Enclosing the natural occupation numbers of ClSN

ClSN lies in the yz plane, with z pointing from S to N and Cl on the +y side. It has Cl–S = 2.24 Å, S–N = 1.46 Å and ∠ClSN = 119°. Ĥ is the Coulomb Hamiltonian of 14 electrons (26 more are frozen) in 10 orbitals: 12a′² 13a′² 14a′² 3a″² 15a′² 4a″² 16a′² of Hartree–Fock (RHF) in cc-pVDZ, and the 3 virtual combinations closest to the STO-3G space. Its rounded integrals define a finite-basis problem, not the continuum one. Energies are in mEh, with totals counted from E(RHF) = −911.391 Eh. The Fock levels are 12a′ −836 (57% on S), 13a′ −615 (49% on N), 14a′ −592 (57% on N), 3a″ −562 (63% on S), 15a′ −452 (96% on Cl), 4a″ −446 (90% on Cl), 16a′ −415 (52% on Cl), 5a″ 88 (65% on N), 17a′ 100 (53% on S) and 18a′ 513 (58% on S). Percentages are uncertified weights of orbitals on atoms and, below, of vectors in excitations i → a of the RHF determinant (only the largest are listed).

ψ is the lowest of 2528 ¹A′ states (in Cs), and n₁ ≥ … ≥ n₁₀ are the eigenvalues of its spin-summed one-electron density matrix. Given sharp floors L under its energy and β under the next level, bound them from the energies E and occupations of trial states φ: the normalized Møller–Plesset wavefunctions through a given order. Bounds are rounded outwards. Widths are taken from the printed bounds; other table entries, intermediate steps and diagnostics use unrounded values.

As an exception, sums of occupations come from their rounded bounds. The margin (±) from Weyl's inequality is rounded up.

The second ¹A′ level (53% 4a″ → 5a″), rounded down, is β = 111. A verified Cholesky factorization of Ĥ − β plus a rank-one term proves that only ψ lies below it (this step needs the whole matrix, and is not timed below). A converged Temple bound gives L ≈ −109.078. By Eckart, the angle between φ and ψ has sin²θ ≤ (E − L)/(β − L). Half of any orbital's occupation is a probability, sin²α, and no measurement separates two states by more than their angle, so α moves by at most θ. By min–max this holds for each n_k.

Order 2 lies 5.0771 above L, so θ ≤ arcsin √(5.0771/220.078) ≈ 0.1525. Its n₈ = 0.0642 has α = 0.1802, so ψ's lies between 2 sin²(0.1802 − θ) and 2 sin²(0.1802 + θ), in [0.001, 0.214]. Its n₇ = 1.9446 has α = 1.4036, so ψ's lies between 2 sin²(1.4036 − θ) and 2 sin²(1.4036 + θ), in [1.802, 2]. Weyl's inequality with the trace distance gives only n₈ = 0.0642 ± 0.304, which does not even prove it positive. The last column divides by the uncertified true n₈ = 0.0910.
φ | dimension | ms to find φ | E − L | θ ≤ | true θ (uncertified) | n₇ of φ | of ψ | n₈ of φ | of ψ | width/n₈
RHF | 1 | <0.1 | 109 | 0.782 | 0.36 | 2 | [1.008, 2] | 0 | [0, 0.992] | 11
order 1 | 136 | 8 | 20.6 | 0.312 | 0.20 | 1.9545 | [1.601, 2] | 0.0507 | [0, 0.413] | 4.5
order 2 | 1528 | 14 | 5.08 | 0.153 | 0.11 | 1.9446 | [1.802, 2] | 0.0642 | [0.001, 0.214] | 2.3
order 3 | 2528 | 21 | 1.61 | 0.0857 | 0.065 | 1.9340 | [1.859, 1.982] | 0.0776 | [0.025, 0.157] | 1.5
order 4 | 2528 | 28 | 0.614 | 0.0529 | 0.036 | 1.9287 | [1.884, 1.963] | 0.0840 | [0.046, 0.132] | 0.95
order 6 | 2528 | 53 | 0.299 | 0.0369 | 0.013 | 1.9241 | [1.893, 1.950] | 0.0894 | [0.061, 0.123] | 0.68
order 8 | 2528 | 72 | 0.659 | 0.0548 | 0.011 | 1.9229 | [1.875, 1.960] | 0.0908 | [0.050, 0.142] | 1.0

With order 6's θ ≤ 0.0369:
occupation | φ's natural orbital | in φ | α | in ψ
n₁ | 91% 15a′ | 1.9993 | 1.5523 | [1.9938, 2]
n₂ | 78% 4a″ | 1.9964 | 1.5286 | [1.987, 2]
n₃ | 96% 12a′ | 1.9919 | 1.5070 | [1.979, 1.999]
n₄ | 84% 13a′ | 1.9814 | 1.4742 | [1.964, 1.993]
n₅ | 76% 14a′ | 1.9752 | 1.4591 | [1.956, 1.989]
n₆ | 73% 16a′ | 1.9334 | 1.3873 | [1.904, 1.958]
n₇ | 77% 3a″ | 1.9241 | 1.3747 | [1.893, 1.950]
n₈ | 99% 5a″ | 0.0894 | 0.2130 | [0.061, 0.123]
n₉ | 99% 17a′ | 0.0860 | 0.2088 | [0.058, 0.119]
n₁₀ | 100% 18a′ | 0.0230 | 0.1075 | [0.009, 0.042]

The weak occupations, from n₈ on, add up to [0.12, 0.29], while 14 less the others gives [0.11, 0.33]. Between 0.02 and 1.98, a common rule for choosing active orbitals, lie n₆ to n₉, and n₃, n₄, n₅ and n₁₀ remain undecided. Lowering L by 0.1 would widen n₈ to [0.057, 0.128], by 1 to [0.036, 0.164] and by 10 to [0, 0.342].

Varying Cl–S, with new orbitals, order 6 gives:
Cl–S | E − L | β − L | θ ≤ | n₇ of φ | of ψ | n₈ of φ | of ψ
1.90 Å | 0.0664 | 273 | 0.0157 | 1.9322 (4a″) | [1.920, 1.944] | 0.0820 (5a″) | [0.070, 0.095]
2.24 Å | 0.299 | 220 | 0.0369 | 1.9241 (3a″) | [1.893, 1.950] | 0.0894 (5a″) | [0.061, 0.123]
2.60 Å | 2.77 | 168 | 0.129 | 1.9169 (16a′) | [1.785, 1.989] | 0.1078 (17a′) | [0.022, 0.252]
3.00 Å | 22.1 | 121 | 0.442 | 1.9095 (14a′) | [1.255, 2] | 0.1210 (17a′) | [0, 0.812]
3.60 Å | – | – | no bound | – | – | – | –